The hyperfine ground state of a trapped electron with 84 nuclei

A spin 1/2, S₁, has H = Σ A S₁·I (model values, MHz) with 6 × ³⁹K (I = 3/2, A = 15), 6 × ³⁹K (I = 3/2, A = 12), 12 × ²³Na (I = 3/2, A = 10), 12 × ²³Na (I = 3/2, A = 3), 24 × ²³Na (I = 3/2, A = 2) and 24 × ¹⁹F (I = 1/2, A = 1). Bound the lowest energy E₀.

Bounds are rounded outwards (lower ones down, upper ones up), term by term in the sums for δ. Errors come from the printed bounds.

E₀ is at least the sum of the minima of H's parts, and for spins a ≤ b a dot product lies between −a(b+1) and ab. Nucleus by nucleus, E₀ ≥ −6×15×(1/2)×(3/2 + 1) − 6×12×(1/2)×(3/2 + 1) − 12×10×(1/2)×(3/2 + 1) − 12×3×(1/2)×(3/2 + 1) − 24×2×(1/2)×(3/2 + 1) − 24×1×(1/2)×(1/2 + 1) = −475.5.

Call the groups' total spins S₂ to S₇. A star of bonds has no sign problem, so by Perron–Frobenius the ground state has each at its largest size, K = 6×3/2 = 9 for S₂, 6×3/2 = 9 for S₃, 12×3/2 = 18 for S₄, 12×3/2 = 18 for S₅, 24×3/2 = 36 for S₆ and 24×1/2 = 12 for S₇. Lieb–Mattis gives its total spin, S = |9 + 9 + 18 + 18 + 36 + 12 − 1/2| = 203/2. The collinear state gives E₀ ≤ −(1/2)×(15×9 + 12×9 + 10×18 + 3×18 + 2×36 + 1×12) = −280.5, and group by group E₀ ≥ −15×(1/2)×(9 + 1) − 12×(1/2)×(9 + 1) − 10×(1/2)×(18 + 1) − 3×(1/2)×(18 + 1) − 2×(1/2)×(36 + 1) − 1×(1/2)×(12 + 1) = −302.

Slice the couplings into nested layers, each with one coupling to a sum of spins S(…):
  3 S₁·S₂ ≥ −3×(1/2)×(9 + 1) = −15
  2 S₁·S(2,3) ≥ −2×(1/2)×(18 + 1) = −19
  7 S₁·S(2,3,4) ≥ −7×(1/2)×(36 + 1) = −129.5
  S₁·S(2,3,4,5) ≥ −1×(1/2)×(54 + 1) = −27.5
  S₁·S(2…6) ≥ −1×(1/2)×(90 + 1) = −45.5
  S₁·S(2…7) ≥ −1×(1/2)×(102 + 1) = −51.5
So E₀ ≥ −288.

For spin 1/2 and A > 0 the ground state has every group up and the central spin down, mixed with single flip-flops. Its energy is −ΣAK/2 − δ, where the secular equation reads δ = Σ A²K/(2ΣAK + 2δ − A). Here 2ΣAK = 1122 and A²K = 15²×9 = 2025, 12²×9 = 1296, 10²×18 = 1800, 3²×18 = 162, 2²×36 = 144, 1²×12 = 12. The right side falls with δ, so upper and lower bounds alternate, starting from half the largest A:
  δ ≤ 7.5 gives δ ≥ 2025/1122 + 1296/1125 + 1800/1127 + 162/1134 + 144/1135 + 12/1136 ≥ 1.804 + 1.152 + 1.597 + 0.142 + 0.126 + 0.01 = 4.831
  δ ≥ 4.831 gives δ ≤ 2025/1116.662 + 1296/1119.662 + 1800/1121.662 + 162/1128.662 + 144/1129.662 + 12/1130.662 ≤ 1.814 + 1.158 + 1.605 + 0.144 + 0.128 + 0.011 = 4.86
So E₀ ≥ −(1122/4 + 4.86) = −285.36, and E₀ ≤ −285.331.

From above, couple spins of sizes a and b to c (a ⊗ b → c), step by step. In a coupled state Sᵢ acts as gᵢS(X) (projection theorem), with g = 1 at first. Joining X to Y adds the energy G times the product S(X)·S(Y), where G = Σ A gᵢgⱼ over the bonds between them:
  Align S(2,3,4) to 36: g = 1/4 for spin 9 and 1/2 for spin 18.
  Align S(5,6,7) to 66: g = 2/11 for spin 12, 3/11 for spin 18 and 6/11 for spin 36.
  S₁ with S(2,3,4), 1/2 ⊗ 36 → 71/2: product (1295.75 − 0.75 − 1332)/2 = −18.5, G = 15×(1/4) + 12×(1/4) + 10×(1/2) = 11.75, energy −217.375; g scales by (0.75 − 18.5)/1295.75 = −1/73 and 74/73.
  S(1,2,3,4) with S(5,6,7), 71/2 ⊗ 66 → 203/2: product (10403.75 − 1295.75 − 4422)/2 = 2343, G = 3×(−1/73)×(3/11) + 2×(−1/73)×(6/11) + 1×(−1/73)×(2/11) = −23/803, energy −4899/73.
So E₀ ≤ −217.375 − 4899/73 < −284.48, with S = 203/2.

Diagonalizing 7 states certifies −285.3571 ≤ E₀ ≤ −285.3570 MHz. Measured from the upper end, and relative to the 4.857 that it gains below the collinear state, the errors are 3915% for nuclei, 343% for groups, 54% for layers, 0.062% for δ's lower bound on E₀ and 18% for the coupled state. At total Sᶻ = 203/2, ⟨Sᶻ⟩ ≈ −0.491 for S₁, 8.997 for S₂, 8.998 for S₃, 17.997 for S₄, 18.000 for S₅, 36.000 for S₆ and 12.000 for S₇, which add up to it apart from rounding.